Orientation of FCP in 200 kV/cm and 300 GW/cm²

Treat FCP as a rigid linear rotor with B = 5.291 GHz. A static field of 200 kV/cm acts on its dipole of 0.18 D, and a nonresonant laser of 300 GW/cm², polarized along that field, acts on its polarizability anisotropy of 2.9 Å³ (B3LYP/def2-TZVPPD). The coupling is 0.5034 GHz per D·kV/cm and 0.3163 GHz per Å³·GW/cm². In units of B, rounded, with constants dropped and nuclear spin ignored,

H = J² − 3.43 cos θ − 52 cos²θ,

where θ is the angle between axis and field. The angular momentum J has projection M = 1 on the field. Bound the lowest energy E in this sector, and its ⟨cos θ⟩. All claims are about this model, not about experiment.

Bounds, including derived ones and the tabulated min U and max U, are rounded outwards (lower ones down, upper ones up). Slacks come from the printed numbers.

Put c = cos θ and write the state's θ dependence as (1 − c²)^(1/2)f(c). Then H takes f to −(1 − c²)f″ + 4cf′ + (2 − 3.43c − 52c²)f. Dropping the derivatives gives E ≥ −53.43, from c = 1. The field-free state f = 1 has ⟨c⟩ = 0 and ⟨c²⟩ = 0.2, so E ≤ −8.40.

For f = exp(∫W dc) the local energy is

U = 2 − 3.43c − 52c² + 4cW − (1 − c²)(W′ + W²),

and Barta's inequalities put E between its least and greatest values on [−1, 1]. The least is concave in W, so finding a good polynomial W is a convex problem.

W = 0.9 gives U = 1.19 + 0.17c − 51.19c², with minima −50.2 at c = −1 and −49.8 at c = 1.

W = 1.2 + 5.5c gives U = −4.94 − 11.83c − 53.31c² + 13.2c³ + 30.25c⁴, with minima −29.37 at c = −1 and −29.62 at c = 0.85.

W = 3.428 + 5.53c − 2.694c² gives U ≈ −15.2812 − 22.2437c − 24.7097c² + 51.5453c³ + 4.8532c⁴ − 29.7956c⁵ + 7.2576c⁶, with minima −28.372 at c = −0.93, −28.375 at c = 0.78 and −28.374 at c = 1.

In the table, Ritz's upper bound uses a polynomial f of one degree more than W. Degree 25 gives E ≤ −28.22819453, which is 19.8 below the field-free state's energy. Slack is the distance from min U up to that bound, relative to 19.8. The moments are those of the dual optimum, an uncertified distribution on the lowest points of U.

degree of W | min U | slack | max U | Ritz | ⟨c⟩ | ⟨c²⟩ | time
0 | −51 | 115% | 2 | −16 | 0.000 | 1.000 | 20 ms
1 | −29.7 | 7.4% | −4 | −22.4 | 0.783 | 0.732 | 40 ms
2 | −28.38 | 0.77% | −12 | −25.6 | 0.833 | 0.726 | 70 ms
3 | −28.242 | 0.070% | −18 | −27.31 | 0.842 | 0.726 | 100 ms
5 | −28.2323 | 0.021% | −18 | −28.173 | 0.842 | 0.726 | 200 ms
7 | −28.22848 | 0.0014% | −23.4 | −28.2269 | 0.845 | 0.726 | 400 ms
10 | −28.228228 | 0.00017% | −25.5 | −28.22819354 | 0.845 | 0.726 | 600 ms

The state of degree 25 has ⟨c⟩ = 0.845 and ⟨c²⟩ = 0.726. Altogether −28.228228 ≤ E ≤ −28.22819453, or about −149.4 GHz for FCP. Barta's lower bound is closer than Ritz's upper one at degree 1, 2, 3, 5 and 7. The constant W = 3.43/4 would make U flat, and the bound exact, if the cos²θ coupling were W² ≈ 0.735 in place of 52.

E is concave in the coupling x = 3.43 of cos θ, with slope −⟨cos θ⟩. Lower bounds on either side (each from its own W), with the Ritz bound at x (rounded up), therefore enclose the slope. W of degree 0 gives E ≥ −52 at x = −26.57 and E ≥ −55 at 33.43, so (−52 + 28)/30 ≤ ⟨cos θ⟩ ≤ (−28 + 55)/30, or −0.8 ≤ ⟨cos θ⟩ ≤ 0.9. W of degree 1 gives E ≥ −27.4 at x = 0.43 and E ≥ −32 at 6.43, so (−27.4 + 28.2)/3 ≤ ⟨cos θ⟩ ≤ (−28.2 + 32)/3, or 0.2 ≤ ⟨cos θ⟩ ≤ 1.3 (one side is trivial). W of degree 10 gives E ≥ −27.9748 at x = 3.13 and E ≥ −28.48177 at 3.73, so (−27.9748 + 28.22819)/0.3 ≤ ⟨cos θ⟩ ≤ (−28.22819 + 28.48177)/0.3, or 0.84463 ≤ ⟨cos θ⟩ ≤ 0.84527. The mean dipole of FCP along the field is between 0.15203 and 0.15215 D.

Gaps and ratios use the printed bounds unless stated. Intermediate decimals and uncertified values are each rounded from full precision. The final lower bound is the table's at degree 10.